Barta's bound for the Heisenberg model on a 16-site fragment of the simple cubic lattice

For 16 spins 1/2, H = Σ Sᵢ·Sⱼ over 21 bonds: 1–2, 1–4, 2–3, 2–5, 3–7, 4–5, 4–10, 5–7, 5–12, 6–7, 6–9, 7–8, 7–14, 8–15, 10–12, 11–12, 11–16, 12–13, 12–14, 13–15, 14–15. Bound the lowest energy E with total Sᶻ = 1, and the step from E to the lowest energy with Sᶻ = 2.

Bounds are rounded outwards (lower ones down, upper ones up) unless marked “about”. Errors and the step's range come from the printed bounds.

Rotating the sublattice {2,4,7,9,12,15,16} by π about z (Marshall) makes every exchange element −1/2, so E ≥ min Hψ/ψ for any ψ > 0 on the 11,440 configurations with 7 spins down. By Lieb–Mattis the ground state has spin (9 − 7)/2 = 1, so E is its energy. If a counts antiparallel bonds, ψ = 1 has Hψ/ψ = 5.25 − a. As a is at most 21 and averages 21×2×7×9/(16×15) = 441/40, −15.75 ≤ E ≤ −5.775.

Take ψ = tᵃ with t = 1.27. Exchanging an antiparallel bond's spins adds −½t^(the change in a) to the diagonal energy. The worst configuration at each a:
a | configurations | down spins of the worst | Hψ/ψ
21 | 1 | {2,4,7,9,12,15,16} | −5.25 − ½(2t⁻¹ + 6t⁻³ + t⁻⁴ + 8t⁻⁵ + 2t⁻⁶ + 2t⁻⁷) ≥ −9.331
20 | 2 | {2,4,7,9,11,12,15} | −4.75 − ½(t + t⁻¹ + 8t⁻³ + 2t⁻⁴ + 6t⁻⁵ + t⁻⁶ + t⁻⁷) ≥ −9.237
19 | 1 | {2,4,6,7,11,12,15} | −4.25 − ½(2t + 10t⁻³ + 3t⁻⁴ + 4t⁻⁵) ≥ −9.143
18 | 18 | {3,4,7,9,12,15,16} | −3.75 − ½(t³ + 3t⁻¹ + 7t⁻³ + 2t⁻⁴ + 4t⁻⁵ + t⁻⁶) ≥ −8.773
17 | 65 | {2,4,7,9,11,13,15} | −3.25 − ½(t³ + t + 1 + 4t⁻¹ + 5t⁻³ + t⁻⁴ + 4t⁻⁵) ≥ −9.003
16 | 155 | {2,4,7,9,11,14,15} | −2.75 − ½(t⁴ + 2t + 4t⁻¹ + 9t⁻³) ≥ −9.093
15 | 362 | {2,4,5,7,9,11,15} | −2.25 − ½(t⁵ + 2t + 6t⁻¹ + 2t⁻² + 4t⁻³) ≥ −9.131
14 | 747 | {2,4,5,7,9,15,16} | −1.75 − ½(t⁷ + 2t + 5t⁻¹ + 2t⁻² + 4t⁻³) ≥ −9.250
13 | 1330 | {2,4,5,9,11,12,15} | −1.25 − ½(t⁷ + 3t + 1 + 6t⁻¹ + t⁻² + t⁻³) ≥ −9.236
12 | 1913 | {2,4,5,9,14,15,16} | −0.75 − ½(2t³ + 2t² + 6t + 2t⁻¹) ≥ −9.009
11 | 2171 | {1,5,6,7,11,12,14} | −0.25 − ½(t⁴ + 4t³ + 4t + 2t⁻¹) ≥ −8.975
10 | 1975 | {2,5,6,7,11,12,14} | 0.25 − ½(t⁵ + t⁴ + 3t³ + 4t + t⁻¹) ≥ −8.709
9 | 1417 | {2,3,5,9,11,12,13} | 0.75 − ½(t⁴ + 6t³ + 2t) ≥ −7.966
8 | 809 | {4,5,6,7,10,12,14} | 1.25 − ½(t⁵ + t⁴ + 5t³ + t) ≥ −7.459
7 | 342 | {1,2,3,8,9,13,15} | 1.75 − ½(2t⁵ + t⁴ + 3t³ + t) ≥ −6.563
6 | 97 | {9…15} | 2.25 − ½(t⁷ + t⁶ + 2t³ + 2t) ≥ −5.831
5 | 31 | {1…5,7,8} | 2.75 − ½(t⁷ + t⁴ + 3t³) ≥ −4.288
4 | 4 | {3,6,7,8,9,14,15} | 3.25 − ½(t⁷ + t⁶ + 2t³) ≥ −3.561
So E ≥ −9.331. Raising t worsens the row a = 14, and lowering it a = 21. Numerically, those values of a hold 10% and 12% of the true state's weight.

For comparison, H is the sum of the stars of 1, 3 and 5 bonds around {2,4,7,9,12,15,16}, with the minima −(1 + 2)/4, −(3 + 2)/4 and −(5 + 2)/4, so E ≥ −2×0.75 − 3×1.25 − 2×1.75 = −8.75.

The eigenvector certifies −8.09513 ≤ E ≤ −8.09512. Barta's and Rayleigh's bounds, each optimized, with parameters counted after symmetry and errors relative to that upper end:
  tᵃ (1 parameter): −9.290 (15%) and −7.421 (8.3%)
  a factor per bond and site (20 parameters, 0.3 s): −8.682 (7.2%) and −7.881 (2.6%)
  + pairs at distance 2 (39 parameters, 0.5 s): −8.508 (5.1%) and −7.988 (1.3%)
  + all pairs (65 parameters, 2 s): −8.382 (3.5%) and −8.029 (0.82%)
Rayleigh's best t is about 1.418, and at its unrounded value Barta's bound is about −12.8.

With 6 spins down, such functions give [−7.728, −7.289]. So by them alone the step lies between −7.728 + 8.029 = 0.301 and −7.289 + 8.382 = 1.093. That sector's eigenvector certifies [−7.36338, −7.36337], and the two eigenvectors narrow the difference to [0.73174, 0.73176].